5 bosons with linear attraction and Coulomb repulsion in 3D

In the 3D continuum (ħ = 1), 5 bosons have H = Σ pᵢ²/2 + Σ (1/rᵢⱼ + rᵢⱼ), with 10 pairs. Bound the lowest energy E at zero total momentum.

Final and intermediate bounds are rounded outwards (lower ones down, upper ones up), with their coefficients rounded in the safe direction. Gaps come from the printed numbers.

1. Hall and Post's identity. At zero total momentum Σ pᵢ² = Σ (pᵢ − pⱼ)²/5, so H is 2/5 of a sum over pairs of h = −∇² + 5/(2r) + 5r/2.

2. A Coulomb envelope. Positive powers of r are convex in 1/r, so they lie above their tangents, and −∇² − g/r ≥ −g²/(2ℓ + 2)² at angular momentum ℓ.
Touching at r = 1.28, h ≥ −∇² + 6.4 − 1.596/r ≥ 6.4 − 1.596²/4 ≥ 5.7631.
So E ≥ 4·5.7631 ≥ 23.052.

3. Local energies. If φu > 0 and Q = r(h − ε)(φu)/φ ≥ 0, then h ≥ ε at that angular momentum, by Barta's inequality. The polynomial u is the series solution of Q = 0, cut off and rounded down.
ε = 6.1, φ = exp(−1.3r): Q = −ru″ − (2 − 2.6r)u′ + (5.1 − 7.79r + 2.5r²)u.
Then u = 1 + 2.55r gives Q ≥ 11.84r − 17.37r² + 6.375r³ ≥ 0, as 17.37² ≤ 4·11.84·6.375.
ε = 6.3, φ = exp(−1.7r): Q = −ru″ − (2 − 3.4r)u′ + (5.9 − 9.19r + 2.5r²)u.
Then u = 1 + 2.95r + 3.04r² gives Q ≥ 0.005r + 13.99r² − 20.57r³ + 7.6r⁴ ≥ 0, as 20.57² ≤ 4·13.99·7.6.
ε = 6.44, φ = exp(−2.2r): Q = −ru″ − (2 − 4.4r)u′ + (6.9 − 11.28r + 2.5r²)u.
Then u = 1 + 3.45r + 4.61r² + 2.99r³ gives Q ≥ 0.045r + 0.081r² + 16.72r³ − 22.21r⁴ + 7.475r⁵ ≥ 0, as 22.21² ≤ 4·16.72·7.475.
ε = 6.54, φ = exp(−2.6r): Q = −ru″ − (2 − 5.2r)u′ + (7.7 − 13.3r + 2.5r²)u.
Then u = 1 + 3.85r + 6.06r² + 5.08r³ + 2.36r⁴ gives Q ≥ 0.005r + 0.021r² + 0.191r³ + 14.84r⁴ − 18.69r⁵ + 5.9r⁶ ≥ 0, as 18.69² ≤ 4·14.84·5.9.
The first polynomial gives E ≥ 4·6.1 = 24.4, and the last E ≥ 4·6.54 = 26.16.

4. A trial state. With all 5 in exp(−r²/2), the relative motion has the oscillator energy 6, half of it kinetic, and Σ⟨1/rᵢⱼ⟩ = 10·√(2/π) ≤ 7.9789 and Σ⟨rᵢⱼ⟩ = 10·2√(2/π) ≤ 15.958.

5. The upper bound. Stretching that state by t gives ⟨H⟩ ≤ 3/t² + 7.9789/t + 15.958t. At t = 0.95, E ≤ 26.884.

Result: 26.16 ≤ E ≤ 26.884. Relative to the trial state's kinetic energy, 3/0.95² ≈ 3.32, the gaps are 115% (Coulomb envelope), 74.8% (first polynomial) and 21.8% (last polynomial). The pair's numerical solution, which guided each ε, would give 26.695 (uncertified).

Second case. 5 bosons have H = Σ pᵢ²/2 + Σ (2/rᵢⱼ + rᵢⱼ), with 10 pairs.

1. Hall and Post's identity. At zero total momentum Σ pᵢ² = Σ (pᵢ − pⱼ)²/5, so H is 2/5 of a sum over pairs of h = −∇² + 5/r + 5r/2.

2. A Coulomb envelope.
Touching at r = 1.58, h ≥ −∇² + 7.9 − 1.241/r ≥ 7.9 − 1.241²/4 ≥ 7.5149.
So E ≥ 4·7.5149 ≥ 30.059.

3. Local energies.
ε = 7.7, φ = exp(−r): Q = −ru″ − (2 − 2r)u′ + (7 − 8.7r + 2.5r²)u.
Then u = 1 + 3.5r gives Q ≥ 22.8r − 28.0r² + 8.75r³ ≥ 0, as 28.0² ≤ 4·22.8·8.75.
ε = 8.0, φ = exp(−2r): Q = −ru″ − (2 − 4r)u′ + (9 − 12r + 2.5r²)u.
Then u = 1 + 4.5r + 7.7r² + 6.6r³ gives Q ≥ 0.3r + 0.2r² + 57.4r³ − 60.0r⁴ + 16.5r⁵ ≥ 0, as 60.0² ≤ 4·57.4·16.5.
ε = 8.23, φ = exp(−2.3r): Q = −ru″ − (2 − 4.6r)u′ + (9.6 − 13.52r + 2.5r²)u.
Then u = 1 + 4.8r + 9.10r² + 9.05r³ + 5.03r⁴ gives Q ≥ 0.04r + 0.084r² + 0.138r³ + 41.23r⁴ − 45.39r⁵ + 12.57r⁶ ≥ 0, as 45.39² ≤ 4·41.23·12.57.
ε = 8.35, φ = exp(−3r): Q = −ru″ − (2 − 6r)u′ + (11 − 17.35r + 2.5r²)u.
Then u = 1 + 5.5r + 12.69r² + 16.57r³ + 13.70r⁴ + 7.457r⁵ + 2.606r⁶ gives Q ≥ 0.01r + 0.105r² + 0.1085r³ + 0.0255r⁴ + 0.015r⁵ + 27.353r⁶ − 26.572r⁷ + 6.515r⁸ ≥ 0, as 26.572² ≤ 4·27.353·6.515.
The first polynomial gives E ≥ 4·7.7 = 30.8, and the last E ≥ 4·8.35 = 33.4.

4. A trial state. As in the last case.

5. The upper bound. Stretching that state by t gives ⟨H⟩ ≤ 3/t² + 15.958/t + 15.958t. At t = 1.15, E ≤ 34.497.

Result: 33.4 ≤ E ≤ 34.497. Relative to the trial state's kinetic energy, 3/1.15² ≈ 2.27, the gaps are 196% (Coulomb envelope), 163% (first polynomial) and 48.3% (last polynomial). The pair's numerical solution would give 33.762 (uncertified).